Completing the square for H₅⁴⁺ as a square pyramid

Nuclei 1–4 (charge 1) are at height z = 0, 1.4 from the z axis, at azimuths 0°, 90°, 180° and 270°; nucleus 5 (charge 1) is at (0,0,2). They are held fixed. An electron in ℝ³, at distances r₁, …, r₅ from them, has H = −½Δ − 1/r₁ − … − 1/r₅ in atomic units. We bound its ground energy E from below by an inequality that holds point by point.

Bounds are rounded outwards (lower ones down, upper ones up). Gaps, and the percentages of them closed, come from the printed numbers.

For any real vector field F, ‖∇ψ + Fψ‖² ≥ 0 shows that E is at least the infimum of W = V + ½div F − ½|F|², V being H's potential. With unit vectors uᵢ pointing away from the nuclei, div uᵢ = 2/rᵢ. So F = u₁ + u₂ + u₃ + u₄ + u₅ cancels V exactly, but reaches |F| = 5 far away and proves only E ≥ −12.5.

The point group C₄v makes the sites within {1–4} equivalent. The distances are
site | to 1 | to 2 | to 3 | to 4 | to 5
1 | 0 | 1.98 | 2.8 | 1.98 | 2.44
5 | 2.44 | 2.44 | 2.44 | 2.44 | 0

Keep those cusps but let F = Σ fᵢuᵢ weaken with tᵢ = rᵢ/(rᵢ + 2). Then V + ½div F = Σ [(fᵢ − Zᵢ)/rᵢ + ½uᵢ·∇fᵢ], Zᵢ being the charges. Tuning the coefficients, and then searching among round ones nearby, gives
f₁ = 1 − 2t₁ − 3.3t₁² + 2.6t₁(t₂+t₄) − 1.1t₁t₃ + 0.9t₁t₅,
f₅ = 1 − t₅ − 1.9t₅² + 0.3t₅(t₁+t₂+t₃+t₄),
and the others by symmetry. Far away every t is 1, so Σ fᵢ = 4×0.7 + (−0.7) = 2.1 and W = −2.205. At some nearer points, in floating point, with W from the two rounded columns before it:
point | all tᵢ | all fᵢ | V + ½div F | ½F² | W
centroid | 0.42 0.42 0.42 0.42 0.44 | 0.47 0.47 0.47 0.47 0.40 | −2.748 | 0.006 | −2.754
midway 1–2 | 0.33 0.33 0.53 0.53 0.53 | 0.68 0.68 0.27 0.27 0.22 | −2.432 | 0.182 | −2.614
midway 1–5 | 0.38 0.48 0.54 0.48 0.38 | 0.62 0.33 0.28 0.33 0.56 | −2.435 | 0.243 | −2.678
midway 1–3 | 0.41 0.41 0.41 0.41 0.50 | 0.50 0.50 0.50 0.50 0.27 | −2.686 | 0.037 | −2.723
2 beyond 1, seen from the centroid | 0.50 0.65 0.70 0.65 0.68 | 0.77 0.29 0.36 0.29 −0.04 | −0.940 | 1.322 | −2.262
At a nucleus W stays finite, but can depend on the direction of approach: −2.38 ± 0.17 at 1 and −2.61 ± 0.06 at 5. The lowest value that a search finds is −2.757, at the distances 1.5, 1.5, 1.5, 1.5, 1.5 from the nuclei. Points prove nothing between them, so interval arithmetic covers space, up to symmetry, with about 30000 boxes, and proves W ≥ −2.76 in all of them and beyond. Hence E ≥ −2.76.

W is concave in the coefficients, so tuning them is a convex problem. The proved floors below come from unrounded coefficients, tuned with a penalty on their size and a margin far away to spare boxes; the last column is the optimum without those, on sample points and uncertified. If ten million boxes give no proof, the penalty is raised, and the table counts only the last try. Gaps are measured from the top of −2.6534 ≤ E ≤ −2.6522, which 18 Sturmian shells give in 2.3 s.
terms in fᵢ | coefficients | E ≥ | gap/(−E) | boxes | time | optimum
tᵢ | 2 | −4.11 | 55% | 2000 | 0.5 s | −4.07
up to tᵢ² | 4 | −4.11 | 55% | 2000 | 0.3 s | −4.07
up to tᵢ⁴ | 8 | −2.96 | 12% | 30000 | 0.4 s | −2.95
up to tᵢ², tᵢtⱼ | 8 | −2.742 | 3.4% | 100000 | 0.7 s | −2.737
up to tᵢ³, tᵢtⱼ | 10 | −2.705 | 2.0% | 500000 | 2.7 s | −2.703
up to tᵢ⁴, tᵢtⱼ, tᵢ²tⱼ, tᵢtⱼ² | 20 | −2.676 | 0.90% | 1000000 | 4.3 s | −2.675

From the optimum −4.07, two more powers of tᵢ close 79% of the gap, and the products tᵢtⱼ instead close 94%. In the second row, 84% of the optimum's Lagrange multipliers sit within 0.1 of {1–4}, where W swings over −3.56 ± 0.51 with the direction. With the products that swing is ± 0.17. Leaving out one product and its symmetric partners lowers the optimum −2.737 to −3.002 for t₁t₅ (2.44 apart), −2.806 for t₁t₂ (1.98 apart) and −2.763 for t₁t₃ (2.8 apart).